LiB⁷⁺ at a bond length of 0.25: a lower bound from the local energy, built term by term

An electron moves around two fixed nuclei on the z axis: A, of charge 5, at z = −0.125, and B, of charge 3, at z = 0.125. The boron nucleus is A, not B. The electron's distances are a from A and b from B. E is the ground-state energy. In atomic units, without the constant Coulomb energy between A and B,
  H = −∇²/2 + V, with V = −5/a − 3/b.
A large variational calculation gives E ≈ −23.8089 (computed), and the continuum starts at 0. The task is to prove a lower bound without a basis set.

The configurations are |a − b| ≤ 0.25 ≤ a + b. Let c = (a² + b² − 0.0625)/(2ab), the cosine of the angle between the directions to A and B. The lowest state is unique and has no nodes, so it is a function of a and b. With Δ = ∇²,
  |∇a|² = 1, |∇b|² = 1, ∇a·∇b = c, Δa = 2/a, Δb = 2/b.

The local energy of φ = exp(−S) is
  W = Hφ/φ = V + ΔS/2 − |∇S|²/2.
For any state ψ of this form, integration by parts gives ⟨ψ|H − W|ψ⟩ = ∫|∇ψ − ψ∇φ/φ|²/2 ≥ 0, so E ≥ inf W (Barta's inequality). Here S must be finite inside the region. It may have cusps, but no kink across a surface, which would add a delta function to W. W is concave in the coefficients of S, so optimizing them is a convex problem with one constraint for each configuration, and only a few constraints are active. Adding a multiple of f to S changes W at the rate Δf/2 − ∇S·∇f. It can raise the best bound by at most its coefficient times the sum of these rates, weighted by the active constraints' Lagrange multipliers. Limits are for ε → 0⁺. Where W diverges, the constraint is that its leading coefficient is not negative, and the rates are those of that coefficient. The rates use the printed coefficients. Multipliers and optimized values are only computed. The multipliers add up to 1, apart from those where W diverges, and negligible ones are left out. “Proved” means that W ≥ the bound, with its denominators cleared, was verified rigorously for all configurations by Bernstein subdivision. Proved bounds are rounded down, and the gaps and their percentages come from the bounds and E as printed.

Start with S = αa + βb, for which
  W = (α − 5)/a + (β − 3)/b − α²/2 − β²/2 − αβc.
With β = 3 and α = 5, E ≥ −32 is proved, which leaves a gap of 8.2 to the computed E.
At the optimum, the active constraints are:
  (1) a = 0.2, b = 0.45 (on the axis, on the side of A): W = −α²/2 − αβ − β²/2 + 5α + 20β/9 − 95/3, multiplier 1
  (2) a = 0.25 + ε, b = ε (at B): εW → β − 3, multiplier 5.8
  (3) a = ε, b = 0.25 + ε (at A): εW → α − 5, multiplier 3
Constraint (1) lies on a = b − 0.25, where
  W = (β − 3)/b − (α + β)²/2 + 4(α − 5)/(4b − 1).

Each new term comes from a scan of simple ones, with constants sized from the variational wave function. Every candidate in turn is added, with all the coefficients roughly optimized, and one is picked by how much of the gap it closes, with a penalty for a long Δf. The other candidates shown are sampled afterwards, favouring those that gain, but leaving out any that beat it or nearly tie. Pairs of the candidates shown are tried too, though some may be skipped. A pair is kept only if it looks clearly better than those tried that include the term picked and have no tiny coefficient. The search also tries dropping a term that it added earlier, or changing any constant in it. These tries are reported only when they are adopted.

Round 1. About 55 candidates are tried for a term γf, including these:
  f = ln(0.03 + a²), Δf = 6/(0.03 + a²) − 4a²/(0.03 + a²)².
  f = (a − b)³, Δf = −6a²/b + 30a + 6b²/a − 30b − 12ac + 12bc.
  f = ln(1.25 − a + b), Δf = −2/(a(1.25 − a + b)) + 2/(b(1.25 − a + b)) + 2(c − 1)/(1.25 − a + b)².
  f = ln(0.75 + a − b), Δf = 2/(a(0.75 + a − b)) − 2/(b(0.75 + a − b)) + 2(c − 1)/(0.75 + a − b)².
Two more from the sample are left out, because their weighted sums of rates are unreliable.
With all the coefficients optimized again:
  f | rates at (1), (2), (3) | weighted sum | best γ | bound
  ln(0.03 + a²) | −19, 0, 0 | −19 | no gain (meaning under about 1% of what is left to gain)
  (a − b)³ | 0.521, −0.188, 0.188 | −0.0054 | no gain
  ln(1.25 − a + b) | −1.9, 1, −0.67 | 1.9 | 6.0 | −24.4
  ln(0.75 + a − b) | 5.6, −1, 2 | 5.8 | 2.0 | −25.6
Keep ln(1.25 − a + b), so that S = αa + βb + γ ln(1.25 − a + b).
With γ = 6, β = −2.65 and α = 9.14, E ≥ −24.44 is proved, which leaves a gap of 0.63.
At the optimum, the active constraints are:
  (1) a = 0.272, b = 0.176 (on the side of B): multiplier 0.61
  (2) a = 0.121, b = 0.326 (on the side of A): multiplier 0.39

Round 2. About 50 candidates are tried for a term δf, including these:
  f = ab, Δf = 2a/b + 2b/a + 2c. It makes ε²W → −2δ² at a = 1/ε + 0.25, b = 1/ε, so δ = 0.
  f = a²/(1 + a), Δf = 6/(1 + a) − 6a/(1 + a)² + 2a²/(1 + a)³.
  f = ln(0.2 + a + b), Δf = 2/(a(0.2 + a + b)) + 2/(b(0.2 + a + b)) − 2(1 + c)/(0.2 + a + b)².
  f = ab/(a + b), Δf = −(ab − 16a⁴ − 16a³b − 16ab³ − 16b⁴)/(8ab(a + b)³).
  f = a²/(0.3 + a²), Δf = 6/(0.3 + a²) − 14a²/(0.3 + a²)² + 8a⁴/(0.3 + a²)³.
  f = (a − b)³.
With all the coefficients optimized again:
  f | rates at (1), (2) | weighted sum | best δ | bound
  a²/(1 + a) | −0.047, 1.2 | 0.44 | 0.52 | −24.29
  ln(0.2 + a + b) | −3.5, −4.1 | −3.7 | −0.14 | −23.92
  ab/(a + b) | −0.40, 0.29 | −0.13 | −0.22 | −24.41
  a²/(0.3 + a²) | −1.2, 4.0 | 0.83 | 0.077 | −24.39
  (a − b)³ | 0.24, 0.22 | 0.23 | 0.16 | −24.41
Keep ln(0.2 + a + b), so that S = αa + βb + γ ln(1.25 − a + b) + δ ln(0.2 + a + b).
With δ = −0.14, γ = 5.9, β = −2.3647 and α = 9.253, E ≥ −23.919 is proved, which leaves a gap of 0.11.
At the optimum, the active constraints are:
  (1) a = 0.174, b = 0.378 (on the side of A): multiplier 0.622
  (2) a = 0.33, b = 0.23 (on the side of B): multiplier 0.23
  (3) a = 0.175, b = 0.075 (between A and B, on the side of B): multiplier 0.14
  (4) a = 0.025, b = 0.225 (between A and B, on the side of A): multiplier 0.008
Constraint (3) lies on a = 0.125 + 0.5ℓ, b = 0.125 − 0.5ℓ for some ℓ, where
  W = 8(9α + 20δ − 45)/(9(1 + 4ℓ)) − 32γ/((1 + 4ℓ)(5 − 4ℓ)) + 8(9β + 20δ − 27)/(9(1 − 4ℓ)) + 32γ/((1 − 4ℓ)(5 − 4ℓ)) − 32γ/(5 − 4ℓ)² − (α − β − 8γ/(5 − 4ℓ))²/2.

Round 3. About 50 candidates are tried for a term ηf, including these:
  f = 1/(a² + b²), Δf = −(1 − 8a² − 8b²)/(2(a² + b²)³).
  f = ln(0.35 − a + b), Δf = −2/(a(0.35 − a + b)) + 2/(b(0.35 − a + b)) + 2(c − 1)/(0.35 − a + b)².
  f = ln(0.75 + a − b).
  f = ab/(2 + a + b), Δf = 2a/(b(2 + a + b)) + 2b/(a(2 + a + b)) + 2c/(2 + a + b) − 2a(2 + c)/(2 + a + b)² − 2b(2 + c)/(2 + a + b)² + 4ab(1 + c)/(2 + a + b)³.
  f = ab/(a + b).
  f = ln(0.3 + ab), Δf = 2a/(b(0.3 + ab)) + 2b/(a(0.3 + ab)) + 2c/(0.3 + ab) − a²/(0.3 + ab)² − b²/(0.3 + ab)² − 2abc/(0.3 + ab)².
With all the coefficients optimized again:
  f | rates at (1), (2), (3), (4) | weighted sum | best η | bound
  1/(a² + b²) | 240, 250, −3500, −1600 | −300 | no gain
  ln(0.35 − a + b) | −5.1, 1.6, 9.3, −59 | −2.0 | −0.031 | −23.856
  ln(0.75 + a − b) | 4.13, −2.58, −14.9, 45.4 | 0.25 | 0.090 | −23.903
  ab/(2 + a + b) | −0.064, −0.17, 0.79, 3.2 | 0.057 | 0.16 | −23.906
  ab/(a + b) | −0.93, −1.1, 3.6, 26 | −0.12 | no gain
  ln(0.3 + ab) | −0.77, −1.5, 6.0, 24 | 0.21 | 0.042 | −23.908
Keep ln(0.35 − a + b), so that S = αa + βb + γ ln(1.25 − a + b) + δ ln(0.2 + a + b) + η ln(0.35 − a + b).
With η = −0.03, δ = −0.141, γ = 6.04, β = −2.4247 and α = 9.302, E ≥ −23.857 is proved, which leaves a gap of 0.048.
At the optimum, the active constraints are:
  (1) a = 0.19, b = 0.36 (on the side of A): multiplier 0.63
  (2) a = 0.33, b = 0.23 (on the side of B): multiplier 0.24
  (3) a = 0.175, b = 0.075 (between A and B, on the side of B): multiplier 0.09
  (4) a = 0.04, b = 0.21 (between A and B, on the side of A): multiplier 0.04
  (5) a = 0.25 + ε, b = ε (at B): εW → β + γ + 20δ/9 + 10η − 3, multiplier 0.26

Round 4. About 45 candidates are tried for a term ζf, including these:
  f = (a − b)⁶, Δf = 12(a − b)⁵/a − 12(a − b)⁵/b + 60(1 − c)(a − b)⁴.
  f = a², Δf = 6. It makes ε²W → −2ζ² at a = 1/ε + 0.25, b = 1/ε, so ζ = 0.
  f = ln(a + b), Δf = 2/(a(a + b)) + 2/(b(a + b)) − 2(1 + c)/(a + b)².
  f = (a − b)⁵, Δf = 10(a − b)⁴/a − 10(a − b)⁴/b + 40(1 − c)(a − b)³.
With all the coefficients optimized again:
  f | rates at (1), (2), (3), (4), (5) | weighted sum | best ζ | bound
  (a − b)⁶ | 0.0047, 0.00093, 0.0054, 0.039, −0.0059 | 0.0037 | 1.9 | −23.8495
  ln(a + b) | −12, −11, 76, 120, 4 | 2.5 | 0.0079 | −23.8453
  (a − b)⁵ | −0.017, 0.0060, 0.035, −0.14, −0.020 | −0.017 | −0.76 | −23.8446
Keep (a − b)⁵, so that S = αa + βb + γ ln(1.25 − a + b) + δ ln(0.2 + a + b) + η ln(0.35 − a + b) + ζ(a − b)⁵.
With ζ = −0.8, η = −0.0363, δ = −0.141, γ = 6.165, β = −2.504 and α = 9.379, E ≥ −23.847 is proved, which leaves a gap of 0.038.

In all, S = 9.379a − 2.504b + 6.165 ln(1.25 − a + b) − 0.141 ln(0.2 + a + b) − 0.0363 ln(0.35 − a + b) − 0.8(a − b)⁵
gives E ≥ −23.847. The gap is 0.47% of the first one, and 0.16% of the binding energy. Optimized, all the terms give −23.845, and leaving out one that was added earlier would give:
  without ln(1.25 − a + b): −24.86
  without ln(0.2 + a + b): −24.36
  without ln(0.35 − a + b): −23.915